Consistent marginals for the spin-½ compass two-leg ladder with off-diagonal exchange

Each cell n ∈ ℤ has spins aₙ and bₙ of length ½ (ħ = 1), and

H = Σₙ [aˣₙaˣₙ₊₁ + bˣₙbˣₙ₊₁ + 1.5 aᶻₙbᶻₙ + 0.25 (aᶻₙaˣₙ₊₁ + aˣₙaᶻₙ₊₁ + bᶻₙbˣₙ₊₁ + bˣₙbᶻₙ₊₁)].

Bound the ground-state energy per cell, e, by requiring a cluster's density matrix to look translation invariant.

Gaps and percentages come from the printed, rounded numbers, unless stated otherwise.

On the consecutive sites a₁, b₁, a₂, b₂, a₃ (written a₁…a₃), sharing each term equally among its copies gives

K = (1/2) (aˣ₁aˣ₂ + aˣ₂aˣ₃) + bˣ₁bˣ₂ + (3/4) (aᶻ₁bᶻ₁ + aᶻ₂bᶻ₂) + (1/8) (aᶻ₁aˣ₂ + aˣ₁aᶻ₂ + aᶻ₂aˣ₃ + aˣ₂aᶻ₃) + (1/4) (bᶻ₁bˣ₂ + bˣ₁bᶻ₂),

whose translates add up to H. The lowest of the 32 levels of K is −0.64304. So e ≥ −0.64304 (bounds are verified and rounded outwards). Averaged over translations, the true state has the same reduced density matrix (marginal) on a₁b₁a₂ and a₂b₂a₃, and minimizing ⟨K⟩ under that condition raises the bound to −0.63424. To see what matters, each row below requires one more operator to have the same mean on all its copies in the cluster. Each was picked for its gain and simplicity, from up to 13 tried at that step.

operator | copies' means in the previous optimal density matrix | e ≥ | part of the full gain so far | lost if only this row is dropped (from unrounded values)
aᶻₙbᶻₙ | −0.142, −0.120 | −0.64150 | 18% | 44%
bˣₙaᶻₙ₊₁ | 0.084, 0.035 | −0.63922 | 43% | 56%
bᶻₙaᶻₙ₊₁ | −0.036, 0.010 | −0.63821 | 55% | 33%
aᶻₙbˣₙ | −0.069, −0.038 | −0.63731 | 65% | 24%
bʸₙaʸₙ₊₁ | −0.006, 0.013 | −0.63637 | 76% | 19%
aᶻₙaˣₙ₊₁ + aˣₙaᶻₙ₊₁ | −0.149, −0.174 | −0.63584 | 82% | 11%
aˣₙbᶻₙ | −0.060, −0.041 | −0.63527 | 88% | 6%

The multipliers of these conditions add terms that cancel between translates. Rounded, they give the certificate

K′ = 0.5 aˣ₁aˣ₂ + 0.5 aˣ₂aˣ₃ + bˣ₁bˣ₂ + 0.52 aᶻ₁bᶻ₁ + 0.98 aᶻ₂bᶻ₂ + 0.18 (aᶻ₁aˣ₂ + aˣ₁aᶻ₂) + 0.07 (aᶻ₂aˣ₃ + aˣ₂aᶻ₃) + 0.25 (bᶻ₁bˣ₂ + bˣ₁bᶻ₂) + 0.18 bˣ₁aᶻ₂ − 0.18 bˣ₂aᶻ₃ − 0.1 bᶻ₁aᶻ₂ + 0.1 bᶻ₂aᶻ₃ − 0.12 aᶻ₁bˣ₁ + 0.12 aᶻ₂bˣ₂ − 0.14 bʸ₁aʸ₂ + 0.14 bʸ₂aʸ₃ − 0.06 aˣ₁bᶻ₁ + 0.06 aˣ₂bᶻ₂.

The lowest of the 32 levels of K′ is −0.635394. So e ≥ −0.63540. The last row's −0.63527 uses the multipliers before rounding, and the full −0.63424 uses all the conditions, in separate certificates.

Matrix-product states of bond dimension χ give e ≤ −0.6219 (χ = 2) and −0.6222 (χ = 4 to 32). The best product state found has −0.5773, so the correlation energy is about 0.0449. The table's three lower bounds impose no condition, equal means for the terms of H, and equal marginals. The gap from the third to −0.6222 is given relative to the correlation energy.

best cluster tried of each length | states | no condition | terms of H | marginals | gap | time
a₁…b₂ | 16 | −0.674 | −0.674 | −0.674 | 115% | 0.02 s
a₁…a₃ | 32 | −0.64304 | −0.641 | −0.63424 | 27% | 0.03 s
a₁…b₃ | 64 | −0.643 | −0.6352 | −0.634 | 26% | 0.08 s
a₁…a₄ | 128 | −0.6357 | −0.6279 | −0.6266 | 9.8% | 0.5 s
a₁…b₄ | 256 | −0.6352 | −0.6272 | −0.6266 | 9.8% | 6 s

Hence −0.6266 ≤ e ≤ −0.6222. The lower bound comes from the marginals on a₁…b₄, by a separate certificate that is not printed. On a₁…b₄, operators outside H close 12% of the gap left at −0.6272.

uncertified mean (a selection) | optimum on 5 spins | on 8 | trial state
aˣₙaˣₙ₊₁ | −0.183 | −0.183 | −0.185
bˣₙbˣₙ₊₁ | −0.183 | −0.183 | −0.185
aᶻₙbᶻₙ | −0.127 | −0.119 | −0.111
aᶻₙaˣₙ₊₁ + aˣₙaᶻₙ₊₁ | −0.156 | −0.162 | −0.172
bᶻₙbˣₙ₊₁ + bˣₙbᶻₙ₊₁ | −0.158 | −0.162 | −0.172
bˣₙaᶻₙ₊₁ | 0.075 | 0.080 | 0.085
bᶻₙaᶻₙ₊₁ | 0.018 | 0.030 | 0.035
aᶻₙbˣₙ | −0.047 | −0.056 | −0.064

The optimum has entropy 1.10 bits on a₁…a₃ but 1.26 on a₁b₁a₂, a drop that no translation-invariant state can have. On a₁…b₄ the drop is 0.90 bits.

With coefficient g on O = aᶻₙaˣₙ₊₁ + aˣₙaᶻₙ₊₁ + bᶻₙbˣₙ₊₁ + bˣₙbᶻₙ₊₁, equal marginals within a₁…a₄ and freshly optimized trial states with χ ≤ 16 give:

g | e ≥ | e ≤ | product state | gap | ⟨O⟩ at the optimum | in the trial state
0.125 | −0.5940 | −0.5869 | −0.5259 | 12% | −0.187 | −0.209
0.25 | −0.6266 | −0.6222 | −0.5773 | 9.8% | −0.324 | −0.343
0.375 | −0.6729 | −0.6702 | −0.6351 | 7.7% | −0.408 | −0.418
0.5 | −0.7273 | −0.7254 | −0.6952 | 6.3% | −0.458 | −0.462
0.75 | −0.8499 | −0.8477 | −0.8177 | 7.3% | −0.516 | −0.511